Local energies of the spin-½ Ising–Heisenberg bond-alternating chain

Each cell n ∈ ℤ has spins aₙ and bₙ of length ½ (ħ = 1), and

H = Σₙ [aₙ·bₙ + 2 bᶻₙaᶻₙ₊₁].

Bound the ground-state energy per cell, e, by Barta's inequality with Jastrow functions.

Bounds are rounded outwards (lower ones down, upper ones and ⟨H⟩ up), but a fraction's decimal after ≈ is rounded to the nearest. Gaps come from the printed bounds.

Turning every aₙ by π about z leaves no positive off-diagonal element. The ground state is then nonnegative, so for any ψ > 0, e is an average of the local energy Hψ/ψ per cell over configurations, and at least its minimum. A pattern lists the sites in the order a₁, b₁, a₂, … and repeats.

For ψ = 1 the local energy is 0.75 on ↑↑, −1.25 on ↑↓, −0.25 on ↑↑↑↓, 1/12 on ↑↑↑↑↑↓ and −7/12 on ↑↑↑↓↑↓, and a search of all patterns finds nothing lower than −1.25.

For ψ = Πₙ u^(2 bᶻₙaᶻₙ₊₁), lowering aᶻₙ and raising bᶻₙ multiplies ψ by u^(−2bᶻₙ₋₁ + 2aᶻₙ₊₁) (with the values before the move).

pattern | local energy | at u = 2/3
↑↑ | 0.75 | 0.7500
↑↓ | −0.75 − 0.5u² | −0.9722
↑↑↑↓ | −0.25 | −0.2500
↑↓↓↑ | 0.25 − 0.5u⁻² | −0.8750
↑↓↑↓↓↑ | −5/12 − (1/6)u⁻² | −0.7917

Each piece of the local energy depends on at most four consecutive spins, so a configuration is a path through overlapping words, and the lowest is a cycle. The table shows a few, including the lowest from a search of them all, the pattern ↑↓, so e ≥ −35/36 ≈ −0.9722.

For ψ = Πₙ u^(2 (aᶻₙaᶻₙ₊₁ + bᶻₙbᶻₙ₊₁)) v^(2 bᶻₙaᶻₙ₊₁), lowering aᶻₙ and raising bᶻₙ multiplies ψ by u^(−2aᶻₙ₋₁ + 2bᶻₙ₋₁ − 2aᶻₙ₊₁ + 2bᶻₙ₊₁) v^(−2bᶻₙ₋₁ + 2aᶻₙ₊₁).

pattern | local energy | at u = 15/13, v = 6/7
↑↑ | 0.75 | 0.7500
↑↓ | −0.75 − 0.5u⁻⁴v² | −0.95725
↑↑↑↓ | −0.25 | −0.2500
↑↓↓↑ | 0.25 − 0.5u⁴v⁻² | −0.9563
↑↓↑↓↓↑ | −5/12 − (1/6)u⁴v⁻² | −0.8188

With words of six spins, the search finds no cycle below the pattern ↑↓, so e ≥ −0.9573.

For ψ = Πₙ u^(2 (aᶻₙaᶻₙ₊₁ + bᶻₙbᶻₙ₊₁)) v^(2 (aᶻₙbᶻₙ₊₁ + bᶻₙaᶻₙ₊₁ + bᶻₙaᶻₙ₊₂)), lowering aᶻₙ and raising bᶻₙ multiplies ψ by u^(−2aᶻₙ₋₁ + 2bᶻₙ₋₁ − 2aᶻₙ₊₁ + 2bᶻₙ₊₁) v^(−2bᶻₙ₋₂ + 2aᶻₙ₋₁ − 2bᶻₙ₋₁ + 2aᶻₙ₊₁ − 2bᶻₙ₊₁ + 2aᶻₙ₊₂).

pattern | local energy | at u = 9/8, v = 9/10
↑↑ | 0.75 | 0.7500
↑↓ | −0.75 − 0.5u⁻⁴v⁶ | −0.9159
↑↑↑↓ | −0.25v² | −0.2025
↑↑↓↓ | −0.25 | −0.2500
↑↑↓↑↑↓ | −0.25 − (1/3)u²v⁻⁴ | −0.8930
↑↓↑↓↓↑ | −5/12 − (1/6)u⁴v⁻⁶ | −0.91901

With words of eight spins, the search finds no cycle below the pattern ↑↓↑↓↓↑, so e ≥ −0.9191.

A matrix-product state of bond dimension 32 gives e ≤ −0.886. Each row below optimizes one factor for every product of z components of its type and of even degree. Distances count places in the order above. The factors printed above were simplified, so a row of the same type can do better. A gap is the distance to −0.886 as a fraction of |e| ≈ 0.886.

products | factors | e ≥ | gap | some lowest patterns | ⟨H⟩ in ψ | time
pairs, distance ≤ 1 | 2 | −0.9572 | 8.0% | ↓↑, ↑↓↓↑ | −0.414 | 0.01 s
pairs, distance ≤ 2 | 4 | −0.9572 | 8.0% | ↓↑, ↑↓↓↑ | −0.320 | 0.01 s
pairs, distance ≤ 3 | 6 | −0.917 | 3.5% | ↑↓, ↓↑, ↑↓↓↑↓↑ | −0.317 | 0.01 s
pairs, distance ≤ 4 | 8 | −0.917 | 3.5% | ↑↓, ↓↑, ↑↓↑↓↓↑ | −0.314 | 0.01 s
pairs, distance ≤ 5 | 10 | −0.907 | 2.4% | ↑↓, ↓↑, ↑↓↑↓↓↑↓↑ | −0.312 | 0.05 s
pairs, distance ≤ 6 | 12 | −0.907 | 2.4% | ↑↓, ↓↑, ↑↓↑↓↓↑↓↑ | not computed | 0.1 s
degree ≤ 4, distance ≤ 3 | 8 | −0.917 | 3.5% | ↑↓, ↓↑, ↑↓↑↓↓↑ | −0.320 | 0.01 s
degree ≤ 4, distance ≤ 4 | 16 | −0.917 | 3.5% | ↑↓, ↓↑, ↑↓↑↓↓↑ | −0.293 | 0.02 s

So local energies and that state give −0.907 ≤ e ≤ −0.886. The lower bound comes from the optimized factors of the row “pairs, distance ≤ 5”, by a separate certificate that is not printed. For comparison, locally translation-invariant density matrices on eight spins give e ≥ −0.904 (0.2 s). Altogether, with those density matrices, −0.904 ≤ e ≤ −0.886.